Bottom of the lowest band, from local energies, in a square lattice with plane group p4mm

A particle in the infinite continuum has H = −∇² + V, where

V = −0.2 C₁ + 0.05 C₂ − 0.1 C₃
C₁ = cos x + cos y
C₂ = cos 2x + cos 2y
C₃ = cos 2x cos 2y

Lengths are in units of a/2π and energies of (2πħ/a)²/2m, for a square of side a. Reciprocal vectors G = (h, j) have integer entries, and |G|² = h² + j². Bound the least energy E₀, which is measured from V's mean.

Bounds are rounded outwards (lower ones down, upper ones up). Percentages come from the printed numbers.

Term by term V ≥ −(0.2×2 + 0.05×2 + 0.1×1) = −0.6, and subdividing the cell proves V ≥ v = −0.401. To improve on E₀ ≥ −0.401, write H = (∇ + ∇S)†·(∇ + ∇S) + ε, with S real and periodic. Here ε = V + ∇²S − |∇S|² is the local energy of exp(−S). The first term is nonnegative and annihilates exp(−S), so min ε ≤ E₀ ≤ max ε (Barta).

Build S from C₁, C₂ and C₃. Each symmetrized wave C below has −∇²C = tC, so its coefficient in ∇Cᵢ·∇Cⱼ is that in CᵢCⱼ times (tᵢ + tⱼ − t)/2.

wave | t | size at most
C₁ | 1 | 2
C₂ | 4 | 2
C₃ | 8 | 1
C₄ = cos x cos y | 2 | 1
C₅ = cos 2x cos y + cos x cos 2y | 5 | 2
C₆ = cos 3x + cos 3y | 9 | 2
C₇ = cos 3x cos 2y + cos 2x cos 3y | 13 | 2
C₈ = cos 4x + cos 4y | 16 | 2
C₉ = cos 4x cos 2y + cos 2x cos 4y | 20 | 2
C₁₀ = cos 4x cos 4y | 32 | 1

C₁² = 1 + 2 C₄ + (1/2) C₂, so |∇C₁|² = 1 − (1/2) C₂
C₁C₂ = (1/2) C₁ + C₅ + (1/2) C₆, so ∇C₁·∇C₂ = C₁ − C₆
C₁C₃ = (1/2) C₅ + (1/2) C₇, so ∇C₁·∇C₃ = C₅ − C₇
C₂² = 1 + 2 C₃ + (1/2) C₈, so |∇C₂|² = 4 − 2 C₈
C₂C₃ = (1/2) C₂ + (1/2) C₉, so ∇C₂·∇C₃ = 2 C₂ − 2 C₉
C₃² = 1/4 + (1/4) C₈ + (1/4) C₁₀, so |∇C₃|² = 2 − 2 C₁₀

For S = s₁C₁ + s₂C₂ + s₃C₃, ε has mean −s₁² − 4 s₂² − 2 s₃², and its terms include C₁ times −0.2 − s₁ − 2 s₁s₂, C₂ times 0.05 − 4 s₂ + 0.5 s₁² − 4 s₂s₃ and C₃ times −0.1 − 8 s₃.

The coefficients −0.2, 0.0125 and −0.0125 would make ∇²S cancel V. Tuned for a term-by-term estimate, S = −0.19 C₁ + 0.017 C₂ − 0.012 C₃ gives
ε = −0.037544 − 0.00354 C₁ + 0.000866 C₂ − 0.004 C₃ − 0.00456 C₅ − 0.00646 C₆ + 0.00456 C₇ + 0.000578 C₈ − 0.000816 C₉ + 0.000288 C₁₀.
The waves add up to at most 0.04705 in size, so E₀ ≥ −0.0846.

Tuned for the true minimum, S = −0.19 C₁ + 0.017 C₂ − 0.013 C₃ gives
ε = −0.037594 − 0.00354 C₁ + 0.000934 C₂ + 0.004 C₃ − 0.00494 C₅ − 0.00646 C₆ + 0.00494 C₇ + 0.000578 C₈ − 0.000884 C₉ + 0.000338 C₁₀.
At (0, 0), ε ≈ −0.0520, and subdivision proves −0.0560 ≤ ε ≤ −0.011 everywhere.

Since min ε is concave in S, it can be maximized numerically, and then proved by subdivision. The listed waves join S in order of their terms' sizes in the last ε above. The shortfall is measured from the upper end of −0.03886069 ≤ E₀ ≤ −0.03886067, which Ritz's method and a Schur complement give in 493 fully symmetric functions (the ground state is positive, so it has that symmetry).

waves in S | rounded coefficients of C₁, C₂, C₃ | E₀ ≥ | relative shortfall | time
C₁, C₂ and C₃ | −0.19, 0.017, −0.013 | −0.0534 | 37% | 20 ms
+ C₅, C₆ | −0.19, 0.017, −0.012 | −0.0446 | 15% | 47 ms
+ C₇, C₈, C₉ | −0.19, 0.017, −0.012 | −0.03968 | 2.1% | 59 ms
+ C₄, C₁₀ | −0.19, 0.017, −0.012 | −0.03931 | 1.2% | 88 ms
+ 10 more from the previous row's ε | −0.19, 0.017, −0.012 | −0.038877 | 0.042% | 0.3 s
+ 20 more from the previous row's ε | −0.19, 0.017, −0.012 | −0.03886074 | 0.00018% | 0.3 s

Add one wave to C₁, C₂ and C₃ and optimize again, for six of the seven others. C₅ with a rounded coefficient of −0.0023 gives E₀ ≥ −0.0504 (removing 21% of the shortfall), C₆ with −0.00089 gives −0.0458 (52%) and C₇ with 0.00065 gives −0.0501 (23%). C₈, C₉ and C₁₀ each remove little or nothing.

Second-order perturbation theory gives −0.2²×1/1 − 0.05²×1/4 − 0.1²×(1/4)/8 ≈ −0.040938, which is provably too low, by about 5.3% of |E₀|.